Quantum Max Cut on a triangle-free graph with 13 vertices and 18 edges

On 13 qubits, hᵢⱼ = (1 − SWAPᵢⱼ)/2 projects on a singlet. Bound the top eigenvalue λ of Σ hᵢⱼ over the 18 edges 1–2, 1–4, 2–3, 2–5, 3–4, 4–5, 4–8, 5–6, 6–7, 6–10, 7–8, 8–9, 9–10, 9–12, 10–11, 10–13, 11–12, 12–13.

Bounds are rounded outwards (lower ones down, upper ones up). Percentages come from the printed bounds, and the share of λ that the matching achieves is rounded down.

Any state's score bounds λ from below. A maximum cut, {1,3,5,7,8,10,12} | {2,4,6,9,11,13}, misses 7–8, and scores 17/2 as a product state. Singlets on the matching 2–5, 3–4, 6–7, 8–9, 10–13, 11–12 leave 1/4 on the other edges, and score 6 + 12/4 = 9.

From above, a star of d edges has Σh ≤ (d+1)/2, so the positive parts of 2⟨h⟩ − 1 form a fractional matching. Its dual, yᵢ + yⱼ ≥ 1 with y = 1 on {2,4,6,8,10,12} (0 elsewhere), gives λ ≤ (18 + 6)/2 = 12.

Squares of Hermitian operators are nonnegative, and expand by h² = h and {hᵢⱼ, hᵢₖ} = (hᵢⱼ + hᵢₖ − hⱼₖ)/2. Images are under the 8 symmetries generated by (11 13), (1 3) and (1 11)(2 12)(3 13)(4 10)(5 9)(6 8).
  (2 − (h₁,₂ + h₂,₃ + h₂,₅))² = 4 − 2(h₁,₂ + h₂,₃ + h₂,₅) − 0.5(h₁,₃ + h₁,₅ + h₃,₅), weight 162, 2 images
  (9 − 4(h₁,₄ + h₃,₄ + h₄,₅) − 2h₄,₈)² = 81 − 36(h₁,₄ + h₃,₄ + h₄,₅) − 20h₄,₈ − 8(h₁,₃ + h₁,₅ + h₃,₅) − 4(h₁,₈ + h₃,₈ + h₅,₈), weight 9, 2 images
  (2 − (h₄,₈ + h₇,₈ + h₈,₉))² = 4 − 2(h₄,₈ + h₇,₈ + h₈,₉) − 0.5(h₄,₇ + h₄,₉ + h₇,₉), weight 12, 2 images
  (5 − h₄,₈ − 3(h₇,₈ + h₈,₉))² = 25 − 6h₄,₈ − 15(h₇,₈ + h₈,₉) − 1.5(h₄,₇ + h₄,₉) − 4.5h₇,₉, weight 20, 2 images
The weighted sum is ≥ 0, with constant 2×162×4 + 2×9×81 + 2×12×4 + 2×20×25 = 3850. Dropping non-edges, each coefficient of −h should reach 324:
  1–2, 2–3, 11–12, 12–13: 162×2 = 324
  1–4, 3–4, 10–11, 10–13: 9×36 = 324
  2–5, 9–12: 162×2 = 324
  4–5, 9–10: 9×36 = 324
  4–8, 6–10: 9×20 + 12×2 + 20×6 = 324
  5–6, 8–9: 12×2 + 20×15 = 324
  6–7, 7–8: 12×2 + 20×15 = 324
So λ ≤ 3850/324 < 11.8828.

Diagonalization certifies 11.1501 ≤ λ ≤ 11.1502. Measured from the lower end, the stars are 7.6% off and these squares 6.6%. At level k of a hierarchy, a semidefinite program finds the best sum of squares of degree-k polynomials in Paulis or swaps:
  Pauli level 1 (31 moments): λ ≤ 16.9486, 52% off
  swap level 1 (633 moments, 0.3 s): λ ≤ 11.3501, 1.8% off
  Pauli level 2 (633 moments, 0.6 s): λ ≤ 11.2359, 0.77% off
  swap level 1 plus products of two edges (1939 moments, 5 s): λ ≤ 11.1570, 0.062% off

Uncertified ⟨h⟩ at swap level 1 (in brackets, the top eigenstate), for one edge of each symmetry class: 0.69 (0.70) on 1–2, 0.68 (0.69) on 1–4, 0.58 (0.56) on 2–5, 0.53 (0.54) on 4–5, 0.46 (0.39) on 4–8, 0.71 (0.72) on 5–6, 0.64 (0.58) on 6–7. The relaxation puts 24.224 on the 78 pairs within {1…13}, where a total spin ≥ 1/2 allows (13 − 1)(13 + 3)/8 = 24. That constraint alone gives 11.3396, closing 5% of the gap.

Total spin 13/2 scores 0. For each lower total spin S, the top eigenvalue, and its bound from swap level 1 with ⟨hS²⟩ = S(S+1)⟨h⟩ imposed:
  S = 11/2, irrep [12,1], dimension 13 − 1 = 12: 2.994; bound 3.047
  S = 9/2, irrep [11,2], dimension 78 − 13 = 65: 5.786; bound 5.929
  S = 7/2, irrep [10,3], dimension 286 − 78 = 208: 7.789; bound 8.147
  S = 5/2, irrep [9,4], dimension 715 − 286 = 429: 9.501; bound 9.849
  S = 3/2, irrep [8,5], dimension 1287 − 715 = 572: 10.669; bound 10.969
  S = 1/2, irrep [7,6], dimension 1716 − 1287 = 429: 11.150; bound 11.340
Only S = 1/2 has a bound reaching λ.

By the printed squares alone, the matching achieves 9/11.8828 ≥ 75.7% of λ.